A particle in a polyiamond of 25 triangles

·· ·· ·· ·· ·· ·· ▲A ·· ·· ·· ··
·· ▲B ▼C ▲D ▼E ▲F ▼G ▲H ·· ·· ··
·· ▼I ▲J ▼K ▲L ▼M ▲N ▼O ▲P ▼Q ▲R
▼S ▲T ▼U ▲V ▼W ▲X ·· ·· ·· ·· ··
·· ·· ·· ▼Y ·· ·· ·· ·· ·· ·· ··

These equilateral triangles of side 1 are joined along their common edges. Bound the lowest eigenvalue λ₁ of the continuum −∇² with hard walls. Where is the particle?

Bounds are rounded outwards (lower ones down, upper ones up), and the tabulated levels μ are rounded down. Gaps come from the printed bounds.

The area is 25√3/4, so Faber–Krahn gives λ₁ ≥ 1.678. Along the three lattice directions, chord lengths ℓ are at most (5, 4, 3) in L; (4, 4, 3) in G; (5, 3, 3) in J and K. Each chord costs at least π²/ℓ², |∇ψ|² is 2/3 of the three squared derivatives' sum, and no triangle, listed or not, has a smaller Σ1/ℓ² than the first, so λ₁ ≥ (2π²/3)(1/25 + 1/16 + 1/9) ≥ 1.405.

Crouzeix–Raviart functions are linear on each triangle and match only at edge midpoints. Their lowest level μ obeys μu = 16u − 4s, where s sums u over the other edges of an edge's two triangles. By Collatz–Wielandt, the largest s/u for any positive u on the 28 inner edges bounds μ from below:

edge | u | s | s/u ≤
AG | 22 | 48 + 26 = 74 | 3.364
BC | 19 | 21 + 44 = 65 | 3.422
BI | 21 | 19 + 52 = 71 | 3.381
CD | 44 | 19 + 51 + 81 = 151 | 3.432
DE | 51 | 44 + 81 + 49 = 174 | 3.412
DK | 81 | 44 + 51 + 87 + 99 = 281 | 3.470
EF | 49 | 51 + 48 + 69 = 168 | 3.429
FG | 48 | 22 + 49 + 69 + 26 = 166 | 3.459
FM | 69 | 49 + 48 + 89 + 53 = 239 | 3.464
GH | 26 | 22 + 48 + 20 = 90 | 3.462
HO | 20 | 26 + 26 + 15 = 67 | 3.350
IJ | 52 | 21 + 87 + 70 = 178 | 3.424
JK | 87 | 81 + 52 + 70 + 99 = 302 | 3.472
JU | 70 | 52 + 87 + 42 + 62 = 243 | 3.472
KL | 99 | 81 + 87 + 89 + 86 = 343 | 3.465
LM | 89 | 69 + 99 + 86 + 53 = 307 | 3.450
LW | 86 | 99 + 89 + 66 + 44 = 298 | 3.466
MN | 53 | 69 + 89 + 26 = 184 | 3.472
NO | 26 | 20 + 53 + 15 = 88 | 3.385
OP | 15 | 20 + 26 + 5 = 51 | 3.400
PQ | 5 | 15 + 2 = 17 | 3.400
QR | 2 | 5 | 2.500
ST | 13 | 42 | 3.231
TU | 42 | 70 + 13 + 62 = 145 | 3.453
UV | 62 | 70 + 42 + 66 + 37 = 215 | 3.468
VW | 66 | 86 + 62 + 37 + 44 = 229 | 3.470
VY | 37 | 62 + 66 = 128 | 3.460
WX | 44 | 86 + 66 = 152 | 3.455

So μ ≥ 16 − 4×184/53 = 112/53, from MN. Liu's bound 1/λ₁ ≤ 1/μ + (0.1893h)² allows for what such functions miss on triangles of side h. With h = 1 it gives λ₁ ≥ 1.964. From above, take a continuous piecewise linear ψ with these values on the lattice with h = 1/2, where dots lie on the wall:

                             ·
                           ·   ·
         ·   ·   ·   ·   ·   3   ·
       ·   6  10  11  10   8   5   ·
     ·   6  14  18  18  14   9   4   ·   ·   ·
       ·  10  18  20  15   8   5   2   0   0   ·
 ·   ·   ·  12  17  13   ·   ·   ·   ·   ·   ·   ·
   ·   1   4   9  10   5   ·
     ·   ·   ·   4   ·   ·   ·
               ·   ·
                 ·

With Σψ² = 3611 and Σψψ′ = 8953 over neighbouring pairs, λ₁ ≤ 32(10833 − 8953)/(10833 + 8953) ≤ 3.041. On finer meshes, the same two methods give:

h | edges | μ | lower | upper | gap/upper | time
1/2 | 131 | 2.5103 | 2.455 | 3.030 | 19% | 10 ms
1/4 | 562 | 2.6378 | 2.622 | 2.826 | 7.2% | 20 ms
1/8 | 2324 | 2.6873 | 2.683 | 2.760 | 2.8% | 70 ms
1/16 | 9448 | 2.70708 | 2.706 | 2.736 | 1.1% | 0.7 s (also bounding λ₂ to λ₅)

Given λ₂ ≥ 4.98 from the last mesh, Lehmann–Goerisch with 2517 quartic functions narrows this to 2.72071 ≤ λ₁ ≤ 2.72086.

From the largest down, the probabilities in the best trial state, and in brackets those of the Crouzeix–Raviart eigenvector at h = 1 (both uncertified), are K 18.9% (15.1%), L 15.0% (15.8%), J 10.3% (9.6%), D 9.5% (6.8%), M 9.0% (9.5%), F 6.8% (5.7%), W 5.9% (8.8%), U 5.1% (6.7%), V 4.3% (6.2%), E 3.9% (2.9%), I 2.2% (1.9%), C 2.1% (1.4%) and the other 13 together 7.0% (9.6%).